Partition function of an Ising ferromagnet on the truncated tetrahedron

Spins σ = ±1 on sites a to l have H = −ΣJσσ′ over 18 bonds.
J = 1: ab, ac, aj, bc, bg, cd, de, dl, ef, el, fg, fh, gh, hi, ij, ik, jk, kl
Bound ln Z at kT = 2.

Bounds are rounded outwards (lower ones down, upper ones up), and the gaps between them come from the printed numbers.

As a trial state, keep only the tree ac, bc, cd, dl, ef, el, fg, fh, ik, jk, kl. Correlations multiply along it, with t = tanh(1/2) = 0.4621, so the other bonds' J⟨σσ⟩ are: ab via c, t²; aj via cdlk, t⁵; bg via cdlef, t⁶; de via l, t²; gh via f, t²; hi via felk, t⁵; ij via k, t². Gibbs–Bogoliubov adds (4t² + 2t⁵ + t⁶)/T to 12 ln 2 + 11 ln cosh(1/2), so ln Z ≥ 10.092. Retuning the tree's correlations gives 10.451, with el moving most, to 0.81.

If a random tree contains each bond with probability ρ, then H is the mean of tree models with couplings J/ρ, and convexity bounds ln Z from above. With the two trees
ac, bc, bg, de, ef, el, fg, gh, hi, ij, jk
ab, aj, bc, cd, dl, ef, fh, gh, hi, ik, kl
equally likely, ln Z ≤ 12 ln 2 + 7 ln cosh(1) + 4 ln cosh(1/2) ≤ 11.835. Over all 6,000 spanning trees, ρ is the effective resistance: 17/30 on ab, ac, bc, de, dl, el, fg, fh, gh, ij, ik, jk; 7/10 on aj, bg, cd, ef, hi, kl. That gives 11.671.

Any n sites can hold Σρ ≤ n − 1, and within that limit the best ρ evens out |J|/ρ. The densest part is the whole graph, with Σ|J| = 18 for eleven tree bonds. So ln Z ≤ 12 ln 2 + 11 ln cosh(9/11) ≤ 11.650, whatever the signs.

Splitting Z by the relative signs of some spins merges them into one, which feels the sum of their fields. Each line bounds one branch's ln Z with its own best ρ, after any constant ΣJσσ′/T among the merged spins.
a = b: field 2c + g + j; 1/2 + 11 ln 2 + ln cosh(1) + 9 ln cosh(5/6) ≤ 11.378
a = −b: field −g + j; −1/2 + 11 ln 2 + 9 ln cosh(7/9) + ln cosh(1/2) ≤ 9.730
a = b = f: field 2c + e + 2g + h + j; 1/2 + 10 ln 2 + 3 ln cosh(1) + 6 ln cosh(11/12) ≤ 10.964
a = b = −f: field 2c − e − h + j; 1/2 + 10 ln 2 + ln cosh(1) + 7 ln cosh(6/7) + ln cosh(1/2) ≤ 10.293
a = −b = f: field e + h + j; −1/2 + 10 ln 2 + 7 ln cosh(11/14) + 2 ln cosh(1/2) ≤ 8.641
a = −b = −f: field −e − 2g − h + j; −1/2 + 10 ln 2 + 2 ln cosh(1) + 6 ln cosh(5/6) + ln cosh(1/2) ≤ 9.299
a = b = f = i: field 2c + e + 2g + 2h + 2j + k; 1/2 + 9 ln 2 + 2 ln cosh(5/4) + 6 ln cosh(1) ≤ 10.6125
a = b = f = −i: field 2c + e + 2g − k; 1/2 + 9 ln 2 + 2 ln cosh(1) + 4 ln cosh(7/8) + 2 ln cosh(1/2) ≤ 9.2145
a = b = −f = i: field 2c − e + 2j + k; 1/2 + 9 ln 2 + 6 ln cosh(1) + ln cosh(1/2) ≤ 9.4612
a = b = −f = −i: field 2c − e − 2h − k; 1/2 + 9 ln 2 + 2 ln cosh(1) + 4 ln cosh(7/8) + 2 ln cosh(1/2) ≤ 9.2145
a = −b = f = i: field e + 2h + 2j + k; −1/2 + 9 ln 2 + 3 ln cosh(1) + 3 ln cosh(5/6) + 2 ln cosh(1/2) ≤ 8.2195
a = −b = f = −i: field e − k; −1/2 + 9 ln 2 + 4 ln cosh(3/4) + 3 ln cosh(1/2) ≤ 7.1318
a = −b = −f = i: field −e − 2g + 2j + k; −1/2 + 9 ln 2 + 3 ln cosh(1) + 3 ln cosh(5/6) + 2 ln cosh(1/2) ≤ 8.2195
a = −b = −f = −i: field −e − 2g − 2h − k; −1/2 + 9 ln 2 + 2 ln cosh(5/4) + 4 ln cosh(3/4) + 2 ln cosh(1/2) ≤ 8.2832
The table sums Z over these branches and those of further splits, giving each its own retuned tree for the lower bound. The spins are picked greedily for the upper bound, in an untimed search. Gaps are relative to ln Z − 12 ln 2, which by enumeration is 2.644.
spins merged | ln Z ≥ | ln Z ≤ | gap | time
ab | 10.478 | 11.554 | 41% | 0.1 s
abf | 10.675 | 11.551 | 33% | 0.2 s
abfi | 10.811 | 11.365 | 21% | 0.3 s
abfil | 10.923 | 11.198 | 10% | 0.4 s
abfild | 10.951 | 11.015 | 2.4% | 0.4 s
abfildg | 10.956 | 10.988 | 1.2% | 0.5 s
abfildgj | 10.961 | 10.962 | 0.038% | 0.2 s

Of four rings of 3 bonds, none is frustrated. Enumeration gives the levels −18 (×2), −12 (×32), −10 (×66), −8 (×120), … and ln Z = 10.962. Bethe's choice ρ = 1 gives 10.480, which the bounds already show to be too low. At other temperatures, without branching, ln Z is bounded as follows.
T | tree ≥ | exact | reweighted ≤
8 | 8.41 | 8.47 | 8.55
4 | 8.73 | 8.93 | 9.22
1 | 18.71 | 18.75 | 19.11
1/2 | 36.69 | 36.69 | 36.71